Bazley's bounds for two electrons on a 3-sphere, with truncated Coulomb repulsion

Two electrons on the surface of a 3-sphere in ℝ⁴ have H = −½(∇₁² + ∇₂²) + V, with V = 5/(0.5 + r) along the chord r, for unit radius. E is the lowest level of symmetry ³Pᵉ, whose states are functions of r times x₁y₂ − x₂y₁.

Bounds are rounded outwards (lower ones down, upper ones up). Gaps come from the printed numbers.

Write the state as f(r) times the free state with orbital momenta 1 and 1. On f, H = 3 + K + V, and means ⟨…⟩ have the weight r⁴(4 − r²)^(3/2) on [0, 2]. Here Krᵏ = ¼k(k + 8) rᵏ − k(k + 3) rᵏ⁻², so Kr² = −10 + 5r² and Kr⁴ = −28r² + 12r⁴. ⟨Krᵏ⟩ = 0 and ⟨r⟩ = μ = (4096/945)/π ≈ 1.379680 give ⟨r²⟩ = 2, ⟨r³⟩ = (24/11)μ, ⟨r⁴⟩ = 14/3, ⟨r⁵⟩ = (768/143)μ, ⟨r⁶⟩ = 12, ⟨r⁷⟩ = (2048/143)μ, ⟨r⁸⟩ = 33 and ⟨r⁹⟩ = (98304/2431)μ.

K has eigenfunctions f₀ = 1, f₁ = 1 − (1/2)r² and f₂ = 1 − (6/5)r² + (3/10)r⁴, at 0, 5 and 12, and ⟨f₁²⟩ = ⟨1 − r² + (1/4)r⁴⟩ = 1 − 2 + 7/6 = 1/6 and ⟨f₂²⟩ = ⟨1 − (12/5)r² + (51/25)r⁴ − (18/25)r⁶ + (9/100)r⁸⟩ = 1 − 24/5 + 238/25 − 216/25 + 297/100 = 1/20. If P projects on the first n, Schwarz's inequality gives Bazley's V ≥ P(PV⁻¹P)⁻¹P. K plus this smaller operator is an n × n matrix with all other levels untouched, so its levels are lower bounds. V⁻¹ = (0.5 + r)/5 needs
⟨f₀|0.5 + r|f₀⟩ = ⟨1/2 + r⟩ = 1/2 + μ
⟨f₀|0.5 + r|f₁⟩ = ⟨1/2 + r − (1/4)r² − (1/2)r³⟩ = 1/2 + μ − 1/2 − (12/11)μ = −(1/11)μ
⟨f₁|0.5 + r|f₁⟩ = ⟨1/2 + r − (1/2)r² − r³ + (1/8)r⁴ + (1/4)r⁵⟩ = 1/12 + (23/143)μ
⟨f₀|0.5 + r|f₂⟩ = ⟨1/2 + r − (3/5)r² − (6/5)r³ + (3/20)r⁴ + (3/10)r⁵⟩ = −(1/143)μ
⟨f₁|0.5 + r|f₂⟩ = ⟨1/2 + r − (17/20)r² − (17/10)r³ + (9/20)r⁴ + (9/10)r⁵ − (3/40)r⁶ − (3/20)r⁷⟩ = −(17/715)μ
⟨f₂|0.5 + r|f₂⟩ = ⟨1/2 + r − (6/5)r² − (12/5)r³ + (51/50)r⁴ + (51/25)r⁵ − (9/25)r⁶ − (18/25)r⁷ + (9/200)r⁸ + (9/100)r⁹⟩ = 1/40 + (2887/60775)μ.
Normalized, V⁻¹ ≈ [[0.3759, −0.06145, −0.008630], [−0.06145, 0.3663, −0.07187], [−0.008630, −0.07187, 0.3622]], which is inverted before rounding.
n = 1 gives the level 5/(1/2 + μ) ≈ 2.660 < 5, so E − 3 ≥ 2.660.
For n = 2, inverting and adding K gives [[2.735, 0.459], [0.459, 7.807]], with lowest eigenvalue 5.271 − √(2.536² + 0.459²) ≈ 2.694 < 12, so E − 3 ≥ 2.693.
For n = 3, inverting and adding K gives [[2.744, 0.492, 0.163], [0.492, 7.929, 0.593], [0.163, 0.593, 14.883]], with lowest eigenvalue 2.697 < 21, so E − 3 ≥ 2.696.

Rayleigh–Ritz in the same functions gives upper bounds. Here are the bounds on E − 3, with gaps relative to V's shift of this level, about 2.70.
n | lower | upper | gap
1 | 2.660 | 2.747 | 3.2%
2 | 2.6938 | 2.6993 | 0.20%
4 | 2.69760 | 2.69794 | 0.013%
8 | 2.697882 | 2.697895 | 0.00048%
16 | 2.69789361 | 2.69789383 | 8.1×10⁻⁶%
32 | 2.6978938176 | 2.6978938201 | 9.3×10⁻⁸%
Altogether 5.6978938176 ≤ E ≤ 5.6978938201.